Anticommutation bounds for the Kitaev–Γ model on a pair of 5-rings joined through a linking site

With Pauli matrices X, Y, Z on 11 sites, H is the sum of
−3XᵢXⱼ + YᵢZⱼ + ZᵢYⱼ on i–j = 1–5, 2–3, 6–10
−3YᵢYⱼ + XᵢZⱼ + ZᵢXⱼ on i–j = 1–2, 3–4, 6–11, 7–8, 9–10
−3ZᵢZⱼ + XᵢYⱼ + YᵢXⱼ on i–j = 1–11, 4–5, 6–7, 8–9
Bound its lowest eigenvalue E₀.

Bounds, including those on the stars' eigenvalues, are rounded outwards (lower ones down, upper ones up). Percentages come from the printed bounds.

The 36 terms alone give E₀ ≥ −12×3 − 24×1 = −60. If strings P anticommute in pairs, (Σ cP)² = Σ c². Split H into such groups, and add up their minima:
  −3X₁X₅ − 3Y₁Y₂ − 3Z₁Z₁₁ ≥ −√27
  Y₁Z₅ + Z₁X₂ + X₁Y₁₁ ≥ −√3
  Z₁Y₅ − 3Z₄Z₅ ≥ −√10
  −3X₂X₃ − 3Y₃Y₄ ≥ −√18
  Y₂Z₃ + X₁Z₂ ≥ −√2
  Z₂Y₃ + Z₃X₄ ≥ −√2
  −3X₆X₁₀ − 3Y₆Y₁₁ − 3Z₆Z₇ ≥ −√27
  Y₆Z₁₀ + Z₆X₁₁ + X₆Y₇ ≥ −√3
  Z₆Y₁₀ + X₉Z₁₀ ≥ −√2
  X₃Z₄ + Y₄X₅ ≥ −√2
  X₆Z₁₁ + Y₁X₁₁ ≥ −√2
  −3Y₇Y₈ + X₈Y₉ ≥ −√10
  X₇Z₈ ≥ −1
  Z₇X₈ + Y₆X₇ ≥ −√2
  −3Y₉Y₁₀ − 3Z₈Z₉ ≥ −√18
  Z₉X₁₀ + Y₈X₉ ≥ −√2
  X₄Y₅ ≥ −1
So E₀ ≥ −2×√27 − 2×√3 − 2×√10 − 2×√18 − 7×√2 − 2×1 ≥ −40.566.

Halving some terms between two groups does better:
  −3X₁X₅ − 3Y₁Y₂ − 3Z₁Z₁₁ ≥ −√27
  Y₁Z₅ + Z₁X₂ + X₁Y₁₁ ≥ −√3
  Z₁Y₅ + X₁Z₂ + Y₁X₁₁ ≥ −√3
  −3X₂X₃ − 1.5Y₃Y₄ ≥ −√11.25
  Y₂Z₃ + 0.5X₃Z₄ ≥ −√1.25
  Z₂Y₃ + 0.5Z₃X₄ ≥ −√1.25
  −3X₆X₁₀ − 3Y₆Y₁₁ − 3Z₆Z₇ ≥ −√27
  Y₆Z₁₀ + Z₆X₁₁ + X₆Y₇ ≥ −√3
  Z₆Y₁₀ + X₆Z₁₁ + Y₆X₇ ≥ −√3
  −1.5Y₃Y₄ − 3Z₄Z₅ ≥ −√11.25
  0.5X₃Z₄ + X₄Y₅ ≥ −√1.25
  0.5Z₃X₄ + Y₄X₅ ≥ −√1.25
  −3Y₇Y₈ − 1.5Z₈Z₉ ≥ −√11.25
  X₇Z₈ + 0.5X₈Y₉ ≥ −√1.25
  Z₇X₈ + 0.5Y₈X₉ ≥ −√1.25
  −3Y₉Y₁₀ − 1.5Z₈Z₉ ≥ −√11.25
  X₉Z₁₀ + 0.5X₈Y₉ ≥ −√1.25
  Z₉X₁₀ + 0.5Y₈X₉ ≥ −√1.25
So E₀ ≥ −2×√27 − 4×√3 − 4×√11.25 − 8×√1.25 ≥ −39.682.

Or split H into stars, each with half of each of one site's bonds. Their lowest eigenvalues are at least −4.202 for {1,6} and −3.373 for {2,3,4,5,7…11}, so E₀ ≥ −38.761.

From above, take a stabilizer state with X₂X₃ = X₆X₁₀ = Z₁Z₁₁ = Z₄Z₅ = Z₈Z₉ = +1 and Y₂Z₃ = Y₆Z₁₀ = X₁Y₁₁ = X₄Y₅ = X₈Y₉ = −1. Then Z₂Y₃ = X₂X₃·Y₂Z₃ = −1, Z₆Y₁₀ = X₆X₁₀·Y₆Z₁₀ = −1, Y₁X₁₁ = Z₁Z₁₁·X₁Y₁₁ = −1, Y₄X₅ = Z₄Z₅·X₄Y₅ = −1 and Y₈X₉ = Z₈Z₉·X₈Y₉ = −1. The other 21 terms average 0, as each anticommutes with one of these (X₁X₅ with Z₁Z₁₁, Y₁Z₅ with Z₁Z₁₁, Z₁Y₅ with X₁Y₁₁, Y₁Y₂ with X₂X₃, X₁Z₂ with X₂X₃, Z₁X₂ with Y₂Z₃, Y₃Y₄ with X₂X₃, X₃Z₄ with Y₂Z₃, …). So E₀ ≤ −5×3 − 10×1 = −25.

A Lanczos vector on 2048 states certifies E₀ ≤ −32.91256. Relative to that upper bound, the groups are 21% off, the stars 18% and the stabilizer state 24%. A moment bound minimizes ⟨H⟩ requiring only ⟨O†O⟩ ≥ 0, for O in the span of 1 and:
  the 33 single Paulis (495 moments after symmetry): E₀ ≥ −56.055, 70% off
  the 36 terms, knowing only which anticommute (Lovász): E₀ ≥ −38.951, 18% off
  the terms, with their true products (540 moments): E₀ ≥ −37.630, 14% off
  + all strings on a site or bond (4626 moments, 22 s): E₀ ≥ −35.040, 6.5% off

Uncertified means of each type of term:
term | Lovász | last relaxation | a ground state
XX | 0.605 | 0.600 | 0.552
YZ | −0.605 | −0.524 | −0.489
ZY | −0.605 | −0.514 | −0.428
YY | 0.679 | 0.623 | 0.587
XZ | −0.679 | −0.565 | −0.558
ZX | −0.679 | −0.565 | −0.560
ZZ | 0.646 | 0.606 | 0.572
XY | −0.646 | −0.525 | −0.489
YX | −0.646 | −0.541 | −0.496